Casimir inequalities for a spin-(3/2, ½, ½, ½) Heisenberg strip with four sites, one hexagon, one octagon and one pendant spin per cell

Each cell n ∈ ℤ has spins aₙ, bₙ, cₙ and dₙ of lengths 3/2, ½, ½ and ½ (ħ = 1), and

H = Σₙ [aₙ·bₙ + bₙ·cₙ + aₙ·aₙ₊₁ + cₙ·cₙ₊₁ + bₙ·dₙ].

Bound the ground-state energy per cell, e, in exact rationals by adding angular momenta.

Bounds and percentage ranges are rounded outwards (lower ends down, upper ends up), but a fraction's decimal after ≈ is rounded to the nearest. The gap and percentages come from the printed bounds.

Averaged over n, let x = ⟨aₙ·bₙ⟩, y = ⟨bₙ·cₙ⟩, z = ⟨aₙ·aₙ₊₁⟩, u = ⟨cₙ·cₙ₊₁⟩ and v = ⟨bₙ·dₙ⟩, so that e = x + y + z + u + v. A block here is two groups of spins, with one coupling inside each and one between them. The pairs in a group of total length A add up to [A(A + 1) − Σs(s + 1)]/2, and groups of lengths A ≥ B have a scalar product in [−B(A + 1), AB]. A block's lowest level is a linear inequality on the means, and a linear program combines these.

Single bonds give x ≥ −5/4, y ≥ −3/4, z ≥ −15/4, u ≥ −3/4 and v ≥ −3/4, so e ≥ −5/4 − 3/4 − 15/4 − 3/4 − 3/4 = −29/4 = −7.25.

Blocks of three spins:
- b₁·(a₁ + c₁) ≥ −½×(2 + 1), so x + y ≥ −3/2 (the last optimum had −2).
- b₁·(a₁ + d₁) ≥ −½×(2 + 1), so x + v ≥ −3/2 (was −2).
- b₁·(c₁ + d₁) ≥ −½×(1 + 1), so y + v ≥ −1 (was −3/2).
- a₂·(a₁ + a₃) ≥ −3/2×(3 + 1), so z ≥ −3 (was −15/4).
- c₂·(c₁ + c₃) ≥ −½×(1 + 1), so u ≥ −1/2 (was −3/4).
Then e = (1/2)(x + y) + (1/2)(x + v) + (1/2)(y + v) + z + u ≥ −3/4 − 3/4 − 1/2 − 3 − 1/2 = −11/2 = −5.5. An optimal point is x = −1, y = −1/2, z = −3, u = −1/2, v = −1/2.

Blocks of four spins:
- b₁·(a₁ + c₁ + d₁) ≥ −½×(5/2 + 1), so x + y + v ≥ −7/4 (was −2).
- c₂·(c₁ + b₂ + c₃) ≥ −½×(3/2 + 1), so y + 2u ≥ −5/4 (was −3/2).
Then e = (1/2)(x + y + v) + (1/2)(x + v) + (1/2)(y + 2u) + z ≥ −7/8 − 3/4 − 5/8 − 3 = −21/4 = −5.25. An optimal point is x = −3/4, y = −1/4, z = −3, u = −1/2, v = −3/4. Such blocks of five or six gain nothing in x, y, z, u and v alone.

All two-group blocks of up to six among nine consecutive spins (ordered a₁, b₁, c₁, d₁, a₂, …), with 26 unknowns, stay at −21/4.

From above, take products of blocks in which two groups at full length are coupled to their least total spin. The projection theorem gives the moments, and a bond between blocks has their product. Periods of 1 and 2 cells were searched.
- Single spins, repeated every two cells: point a₁, c₁, d₁, b₂ up and b₁, a₂, c₂, d₂ down. Then x = −3/4, y = −1/4, z = −9/4, u = −1/4 and v = −1/4, so e ≤ −15/4 = −3.75.
- Pairs: nothing lower was found.
- Up to five spins, repeated every two cells: couple a₁ + c₁ + d₁ (spin 5/2) with b₁ to total spin 2, pointing up, so that, for example, ⟨a₁·b₁⟩ = −21/20, ⟨b₁·c₁⟩ = −7/20, ⟨aᶻ₁⟩ = 7/5, ⟨cᶻ₁⟩ = 7/15 and ⟨bᶻ₁⟩ = −1/3; likewise a₂ + c₂ + d₂ with b₂, pointing down. Then x = −21/20, y = −7/20, z = −49/25, u = −49/225 and v = −7/20, so e ≤ −707/180 ≈ −3.9278.

Numerically, locally translation-invariant density matrices on 9 spins certify e ≥ −5.087 (2 s for the best cluster tried), and a matrix-product state of bond dimension 32 certifies e ≤ −4.687 (1 s). The gap between the rational bounds −21/4 and −707/180 is 1.32, about 28% of |e| ≈ 4.687. By the numerical bounds, the rational lower bound's own error is 12 to 43% of that gap.

The matrix-product state has x = −0.858, y = −0.301, z = −2.697, u = −0.387 and v = −0.445 (uncertified). Its excess over −21/4, which includes its own error, is the sum of each inequality's slack times its multiplier:

inequality | slack | multiplier | product
x + y + v ≥ −7/4 | 0.146 | 1/2 | 0.073
x + v ≥ −3/2 | 0.197 | 1/2 | 0.099
y + 2u ≥ −5/4 | 0.175 | 1/2 | 0.088
z ≥ −3 | 0.303 | 1 | 0.303

These products, from the rounded means, add up to 0.563.

With coupling J on the v bonds, e = x + y + z + u + Jv. Other blocks then matter too:
- a₂·(a₁ + b₂ + a₃) ≥ −3/2×(7/2 + 1), so x + 2z ≥ −27/4.

J | optimal x, y, z, u, v | e ≥
0 to 1/2 | −5/4, −1/4, −11/4, −1/2, −1/4 | −19/4 − (1/4)J
1/2 to 4 | −3/4, −1/4, −3, −1/2, −3/4 | −9/2 − (3/4)J